CO¹³⁺ at a bond length of 3, 5dδ state: a lower bound for an excited state, by cutting at its nodes

An electron moves around two fixed nuclei on the z axis: A, of charge 8, at z = −1.5, and B, of charge 6, at z = 1.5. Its distances are a from A and b from B. In atomic units, without the constant Coulomb energy between A and B,
  H = −∇²/2 + V, with V = −8/a − 6/b.
Use the prolate spheroidal coordinates λ = (a + b)/3 and μ = (a − b)/3, and let p = λ² − μ², so that λ ≥ 1, −1 ≤ μ ≤ 1 and V = 4μ/(3p) − 28λ/(3p). The eigenfunctions with angular momentum 2 about the axis can be taken to be (x + iy)² times a function of λ times a function of μ. E is the energy of the one with two nodes in λ and no nodes in μ, named here by its united-atom limit. Numerically, E ≈ −2.50757 (computed). The task is to prove E ≥ −2.513 without a basis set.

With the factor (x + iy)² taken out, 4.5p(H + 2.513) acts as the sum of
  L = −(λ² − 1)∂²/∂λ² − 6λ∂/∂λ + 11.3085λ² − 42λ and
  M = −(1 − μ²)∂²/∂μ² + 6μ∂/∂μ + 6μ − 11.3085μ².
Let F be L's eigenvalue with two nodes, and G be M's with no nodes. If −2.513 is replaced by a higher energy, F + G falls, because p > 0, and it vanishes at E. So the claim is that F + G ≥ 0. Numerically F ≈ 3.559 and G ≈ −3.446, so the two lower bounds can afford to lose 0.113 between them.

To bound an eigenvalue with n nodes, cut the range at any n points. Vanishing there is n conditions, so by the min–max principle the eigenvalue is at least the lowest of the pieces' own lowest eigenvalues, for functions that vanish at the cuts. Nothing is lost if the cuts are at the true nodes. By Barta's inequality, a piece's lowest eigenvalue is at least the infimum of w = Lφ/φ, or Mφ/φ, for any smooth φ that is positive inside it. Take φ to be exp(−S) times a factor that vanishes at the cuts, with separate coefficients in S on each piece. Each round works on one variable, and first tries moving its cuts, if any are free to move. If there are none, or that wins back too little of the loss, it adds a term instead. The terms to try are drawn at random from a short list, with some constants sized from the computed mean of λ on its outermost piece. They are judged by the total over the pieces, since moving the cuts can share out a gain. Optimized values are only computed. The losses come from the printed numbers, as does the final percentage, which is rounded up.

A hydrogen-like 5d orbital with this energy has its radial nodes at r ≈ 0.971 and 2.15. At that distance from the axis in the midplane, λ = √(1 + 4r²/9), so first cut at λ = 1.2 and 1.7. With only λ in S, some piece has no bound (computed), so include ln(λ) too.
On 1 ≤ λ ≤ 1.2, with φ = (1.2 − λ) exp(−αλ − β ln(λ)),
  w = −β(λ² − 1)/λ² + 6β + (6α − 42)λ + 11.3085λ² − 2β(λ² − 1)/(λ(1.2 − λ)) − 2α(λ² − 1)/(1.2 − λ) + 6λ/(1.2 − λ) − (β/λ + α)²(λ² − 1).
The best choice is α ≈ 12.36 and β ≈ −5.462, for which inf w ≈ 40.7.
On 1.2 ≤ λ ≤ 1.7, with φ = (1.7 − λ)(λ − 1.2) exp(−αλ − β ln(λ)),
  w = −β(λ² − 1)/λ² + 6β + (6α − 42)λ + 11.3085λ² + 2β(2.9 − 2λ)(λ² − 1)/(λ(1.7 − λ)(λ − 1.2)) − (2 + 17.4λ − 14λ²)/((1.7 − λ)(λ − 1.2)) + 2α(2.9 − 2λ)(λ² − 1)/((1.7 − λ)(λ − 1.2)) − (β/λ + α)²(λ² − 1).
The best choice is α ≈ −1.86 and β ≈ 9.66, for which inf w ≈ 9.3.
On λ ≥ 1.7, with φ = (λ − 1.7) exp(−αλ − β ln(λ)),
  w = −β(λ² − 1)/λ² + 6β + (6α − 42)λ + 11.3085λ² + 2β(λ² − 1)/(λ(λ − 1.7)) + 2α(λ² − 1)/(λ − 1.7) − 6λ/(λ − 1.7) − (β/λ + α)²(λ² − 1).
The best choice is α ≈ 2.79 and β ≈ −0.151, for which inf w ≈ −15.4.

μ needs no cut.
On −1 ≤ μ ≤ 1, with φ = exp(−αμ),
  w = −α²(1 − μ²) + (6 − 6α)μ − 11.3085μ².
The best choice is α ≈ 1.000, for which inf w ≈ −11.3.

Round 1. The bounds lose 19 on F and 7.9 on G, so work on F. The lowest piece is λ ≥ 1.7. A piece's level rises as it shrinks, so adjust the cuts numerically, towards equal bounds. Rounded, the new cuts are at λ = 1.446 and 2.257, and inf w on the pieces is 2.90, 2.93 and 2.93.

Round 2. The bounds lose 0.66 on F and 7.9 on G, so work on G. The best S is about μ, for which w is −9.3, −3.6, −1.0, −2.6 and −7.6 at μ = −0.9, −0.5, 0, 0.4 and 0.8. Try another term in S:
  term | inf w
  ln(2 + μ) | −4.824
  ln(2 − μ) | −3.485
  μ⁶ | −6.101
Keep ln(2 − μ), so that S = αμ + β ln(2 − μ).

Round 3. The bounds lose 0.66 on F and 0.039 on G, so work on F. An attempt to move the cuts gains little. The piece whose bound is furthest below its own computed level is λ ≥ 2.257, where the best S is about 3.3628λ − 2.93 ln(λ), for which w is 71.58, 3.94, 3.93, 12.92 and 30.97 at λ = 2.3, 2.7, 3.4, 5.3 and 9. Try another term in S:
  term | inf w on each piece
  ln(5 + λ) | 3.04, 2.94, 4.32
  ln(1 + λ) | 3.03, 2.94, 4.36
  λ² | 3.04, 2.94, 2.93
  1/(1 + λ) | 3.03, 2.95, 4.28
On the unbounded piece, λ² or λ³ would send w to −∞, so neither is ever used there, and the last entry in such a row is just the old bound.
Keep ln(1 + λ), which has the highest total, so that S = αλ + β ln(λ) + γ ln(1 + λ).

Round 4. The bounds lose 0.62 on F and 0.039 on G, so work on F. The lowest piece is 1.446 ≤ λ ≤ 2.257. A piece's level rises as it shrinks, so adjust the cuts numerically, towards equal bounds. Rounded, the new cuts are at λ = 1.4396 and 2.2365, and inf w on the pieces is 3.501, 3.506 and 3.502.

Round 5. The bounds lose 0.058 on F and 0.039 on G, so work on F. An attempt to move the cuts gains little. The piece whose bound is furthest below its own computed level is λ ≥ 2.2365, where the best S is about 2.51027λ − 16.73 ln(λ) + 21.8 ln(1 + λ), for which w is 10.686, 3.505, 3.514, 10.670 and 107.625 at λ = 2.3, 2.7, 3.4, 5.3 and 9. Try another term in S:
  term | inf w on each piece
  ln(5 + λ) | 3.513, 3.507, 3.528
  λ² | 3.513, 3.507, 3.502
  1/(5 + λ) | 3.512, 3.507, 3.609
  λ³ | 3.514, 3.507, 3.502
  1/(1 + λ) | 3.512, 3.507, 3.554
Keep 1/(5 + λ), which has the highest total, so that S = αλ + β ln(λ) + γ ln(1 + λ) + δ/(5 + λ).

The bounds are now about 3.507 and −3.485, whose sum is safely positive. So it is enough to prove F ≥ 3.5 and G ≥ −3.5. On each piece, try subsets of the terms, and keep the fewest that leave room for rounding. Round their coefficients one at a time, optimizing the rest again. With these rounded coefficients, each piece's inequality is one for a polynomial on an interval, and is proved by Bernstein subdivision:
  1 ≤ λ ≤ 1.4396: φ = (1.4396 − λ) exp(−S) with S = 11.779λ + 22.2 ln(1 + λ) + 700/(5 + λ) gives w ≥ 3.5
  1.4396 ≤ λ ≤ 2.2365: φ = (2.2365 − λ)(λ − 1.4396) exp(−S) with S = 3.369λ − 2.22 ln(1 + λ) − 13/(5 + λ) gives w ≥ 3.5
  λ ≥ 2.2365: φ = (λ − 2.2365) exp(−S) with S = −39.54 ln(λ) + 116 ln(1 + λ) + 860/(5 + λ) gives w ≥ 3.5
  −1 ≤ μ ≤ 1: φ = exp(−S) with S = 4.13μ + 5.4 ln(2 − μ) gives w ≥ −3.5
Hence F + G ≥ 0, and E ≥ −2.513, which is within 0.22% of the computed E.